Order of two Bloch levels at Γ in a rhombohedral lattice with space group R3̄c

A particle in the infinite continuum has H = −∇² + V, with

V = C₁
C₁ = cos(3x − 2y − z) − cos(3x − y + z) − cos(2x − 3y − z) + cos(2x + y + z) + cos(x − 3y + z) − cos(x + 2y − z)

The coordinates are the phases bᵢ·r of the conventional cell's reciprocal basis, so ∇² = ∂x² + ∂x∂y + ∂y² + 0.25∂z², with energies in units of ħ²b₁²/2m. Reciprocal vectors G = (h, j, l) have integer entries with j + l − h divisible by 3, and |G|² = h² + hj + j² + 0.25l².

At Bloch vector k = (0, 0, 0), sector A is even under (x, y, z) → (−x + y, y, z + π), and odd under (−x, −y, −z). Sector B is even under (y, −x + y, −z), and odd under (−x + y, y, z + π). Bound their lowest levels, E_A and E_B, and Δ = E_B − E_A.

Bounds are rounded outwards (lower ones down, upper ones up). Percentages, and bounds on Δ for this V, come from the printed numbers.

Term by term V ≥ −(1×6) = −6, and subdividing the cell proves V ≥ v = −4.4.

Sector A has symmetrized waves of kinetic energy 1.25, 2, 2, …, of which 19 are needed.

function | kinetic energy t | mean square
f₁ = sin(x + z) + sin(x − y − z) | 1.25 | 1
f₂ = sin(x − 2y) − sin(x + y) | 3 | 1
f₃ = sin(2x − z) + sin(2x − 2y + z) | 4.25 | 1
f₄ = sin(2x + 2z) − sin(2x − 2y − 2z) | 5 | 1
f₅ = sin(2y − 2z) | 5 | 1/2
f₆ = sin(3x − 2y − z) + sin(3x − y + z) | 7.25 | 1
f₇ = sin(2x − 3y − z) + sin(2x + y + z) | 7.25 | 1
f₈ = sin(2x − 3y + 2z) − sin(2x + y − 2z) | 8 | 1
f₉ = sin(x − 3y − 2z) − sin(x + 2y + 2z) | 8 | 1
f₁₀ = sin 3x − sin(3x − 3y) | 9 | 1
f₁₁ = sin 3y | 9 | 1/2
f₁₂ = sin(2x − 4y) − sin(2x + 2y) | 12 | 1
f₁₃ = sin(4x − 3y + z) + sin(4x − y − z) | 13.25 | 1
f₁₄ = sin(x − 4y − z) + sin(x + 3y + z) | 13.25 | 1
f₁₅ = sin(4x − 3y − 2z) − sin(4x − y + 2z) | 14 | 1
f₁₆ = sin(3x − 4y − 2z) − sin(3x + y + 2z) | 14 | 1
f₁₇ = sin(4x + z) + sin(4x − 4y − z) | 16.25 | 1
f₁₈ = sin(3x − 5y − z) + sin(3x + 2y + z) | 19.25 | 1
f₁₉ = sin(2x − 5y + z) + sin(2x + 3y − z) | 19.25 | 1

C₁f₁ = (1/2) f₂ + (1/2) f₄ + f₅ + (1/2) f₈ + (1/2) f₉ + (1/2) f₁₀ + f₁₁ + (1/2) f₁₂ + (1/2) f₁₅ − (1/2) f₁₆
Vf₁ = 0.5 f₂ + 0.5 f₄ + f₅ + 0.5 f₈ + 0.5 f₉ + 0.5 f₁₀ + f₁₁ + 0.5 f₁₂ + 0.5 f₁₅ − 0.5 f₁₆
C₁f₂ = (1/2) f₁ − f₃ + (1/2) f₆ + (1/2) f₇ − (1/2) f₁₃ − (1/2) f₁₄ + (1/2) f₁₇ − (1/2) f₁₈ + (1/2) f₁₉
Vf₂ = 0.5 f₁ − f₃ + 0.5 f₆ + 0.5 f₇ − 0.5 f₁₃ − 0.5 f₁₄ + 0.5 f₁₇ − 0.5 f₁₈ + 0.5 f₁₉

So f₁ has energy θ = 1.25, and squared couplings (after normalization) w₂ = 0.5² = 0.25, w₄ = 0.5² = 0.25, w₅ = 1²/2 = 0.5, w₈ = 0.5² = 0.25, w₉ = 0.5² = 0.25, w₁₀ = 0.5² = 0.25, w₁₁ = 1²/2 = 0.5, w₁₂ = 0.5² = 0.25, w₁₅ = 0.5² = 0.25 and w₁₆ = 0.5² = 0.25. Orthogonal to f₁ and f₂, H ≥ t + v ≥ 2 − 4.4 = −2.4. So E = −2.41 is a lower bound if the Schur complement of H − E on f₁ and f₂ is nonnegative. Each other function lowers that by at most the product of its couplings over t + v − E, which leaves [[a, b], [b, c]], with
a = 3.66 − 0.75/3.01 − 0.5/6.01 − 0.75/7.01 − 0.25/10.01 − 0.5/12.01 ≥ 3.154
c = 5.41 − 1/2.26 − 0.5/5.26 − 0.5/11.26 − 0.25/14.26 − 0.5/17.26 ≥ 4.781
b = 0.5
As a > 0 and ac ≥ b², E_A ≥ −2.41. From above, f₁ + u f₂ has energy (1.25 + u + 3 u²)/(1 + u²), and u = −0.27 gives E_A ≤ 1.12.

Sector B starts at t = 1.25, 2.25, 4.25, …, of which 13 are needed.

function | t | mean square
g₁ = cos(x + z) + cos(y − z) + cos(x − y − z) | 1.25 | 3/2
g₂ = cos 3z | 2.25 | 1/2
g₃ = [cos(2x − y) + cos(x − 2y) + cos(x + y)] cos 3z | 5.25 | 3/4
g₄ = cos(3x − 2y − z) + cos(3x − y + z) + cos(2x − 3y − z) + cos(2x + y + z) + cos(x − 3y + z) + cos(x + 2y − z) | 7.25 | 3
g₅ = cos(3x − 2y + 2z) − cos(3x − y − 2z) − cos(2x − 3y + 2z) + cos(2x + y − 2z) + cos(x − 3y − 2z) − cos(x + 2y + 2z) | 8 | 3
g₆ = cos(4x − 3y − 2z) − cos(4x − y + 2z) − cos(3x − 4y − 2z) + cos(3x + y + 2z) + cos(x − 4y + 2z) − cos(x + 3y − 2z) | 14 | 3
g₇ = [cos(4x − 2y) + cos(2x − 4y) + cos(2x + 2y)] cos 3z | 14.25 | 3/4
g₈ = cos(4x + z) + cos(4y − z) + cos(4x − 4y − z) | 16.25 | 3/2
g₉ = cos(5x − 4y − 3z) + cos(5x − y + 3z) + cos(4x − 5y − 3z) + cos(4x + y + 3z) + cos(x − 5y + 3z) + cos(x + 4y − 3z) | 23.25 | 3
g₁₀ = cos(5x − 4y + 3z) + cos(5x − y − 3z) + cos(4x − 5y + 3z) + cos(4x + y − 3z) + cos(x − 5y − 3z) + cos(x + 4y + 3z) | 23.25 | 3
g₁₁ = cos(5x − z) + cos(5y + z) + cos(5x − 5y + z) | 25.25 | 3/2
g₁₂ = cos(6x − 4y + z) + cos(6x − 2y − z) + cos(4x − 6y + z) + cos(4x + 2y − z) + cos(2x − 6y − z) + cos(2x + 4y + z) | 28.25 | 3
g₁₃ = [cos(6x − 3y) + cos(3x − 6y) + cos(3x + 3y)] cos 3z | 29.25 | 3/4

C₁g₁ = −(1/2) g₅ + (1/2) g₆
Vg₁ = −0.5 g₅ + 0.5 g₆
C₁g₅ = −g₁ + 3 g₂ − g₃ + g₄ − g₇ − g₈ + (1/2) g₉ + (1/2) g₁₀ − g₁₁ + (1/2) g₁₂ − g₁₃
Vg₅ = −g₁ + 3 g₂ − g₃ + g₄ − g₇ − g₈ + 0.5 g₉ + 0.5 g₁₀ − g₁₁ + 0.5 g₁₂ − g₁₃

Here θ = 1.25, and w₅ = 0.5²×2 = 0.5 and w₆ = 0.5²×2 = 0.5. Keeping g₁ and g₅, with E = −2.31 below 2.25 − 4.4:
a = 3.56 − 0.5/11.91 ≥ 3.518
c = 20.62 − 3/0.16 − 0.5/3.16 − 2/5.16 − 0.5/12.16 − 1/14.16 − 1/21.16 − 1/23.16 − 0.5/26.16 − 0.5/27.16 ≥ 1.084
b = −1
As a > 0 and ac ≥ b², E_B ≥ −2.31. From above, g₁ + u g₅ has energy (1.25 − 2 u + 16 u²)/(1 + 2 u²), and u = 0.073 gives E_B ≤ 1.18.

So far −3.43 ≤ Δ ≤ 3.59, which leaves the order open. Now let P project on a sector's n functions of least kinetic energy, listed above or not. Ritz's upper bound ignores the rest. Schur's lower bound keeps the couplings to them, but lowers V to −4.4 among them. Aronszajn's lowers W = V + 4.4 ≥ 0 to WP(PWP)⁻¹PW, and also bounds the second level, which Temple's inequality needs.

sector | n | Ritz (upper) | Schur | Aronszajn | Temple | (upper − best lower)/splitting | time
A | 1 | 1.25 | −2.41 | −2.41 | no bound | 822% | 6 ms
A | 3 | 1.25 | −1.52 | −1.44 | no bound | 604% | 8 ms
A | 9 | 0.92 | 0.26 | 0.45 | no bound | 106% | 8 ms
A | 21 | 0.85 | 0.52 | 0.56 | −4.52 | 65% | 12 ms
A | 47 | 0.680 | 0.661 | 0.662 | 0.188 | 4.0% | 20 ms
A | 105 | 0.6667 | 0.6648 | 0.6648 | 0.5888 | 0.43% | 56 ms
A | 232 | 0.665134 | 0.665106 | 0.665106 | 0.663067 | 0.0063% | 0.4 s
B | 1 | 1.25 | −2.16 | −2.16 | no bound | 766% | 6 ms
B | 3 | 1.25 | 0.84 | 0.84 | no bound | 92% | 6 ms
B | 7 | 1.155 | 1.087 | 1.090 | 0.219 | 15% | 7 ms
B | 16 | 1.1137 | 1.1094 | 1.1097 | 1.0323 | 0.90% | 8 ms
B | 36 | 1.11097 | 1.11046 | 1.11047 | 1.09345 | 0.11% | 13 ms
B | 82 | 1.1105367 | 1.1105342 | 1.1105342 | 1.1103775 | 0.00056% | 29 ms

Hence 0.4454002 ≤ Δ ≤ 0.4454307, and A is lower. Among all the levels at this k (uncertified), E_A is shared by bands 5 and 6 and E_B is band 7.

First-order perturbation theory gives Δ = 0, missing the splitting. Second order gives 1.25 − 0.25/1.75 − 0.75/3.75 − 0.5/6.75 − 0.75/7.75 − 0.25/10.75 − 0.5/12.75 ≈ 0.67382 for A, which is provably too high, by about 2.0% of |Δ|. For B it gives 1.25 − 0.5/6.75 − 0.5/12.75 ≈ 1.13671, which is provably too high, by about 5.9% of |Δ|.

With λV in place of V, the two unrounded second-order sums predict Δ ≈ 0.4629 λ².

λ | predicted | certified Δ
−1 | 0.463 | [0.445, 0.446]
0.25 | 0.0289 | [0.0288, 0.0289]
0.5 | 0.116 | [0.114, 0.115]
1 | 0.463 | [0.445, 0.446]
2 | 1.85 | [1.28, 1.29]
4 | 7.41 | [2.17, 2.20]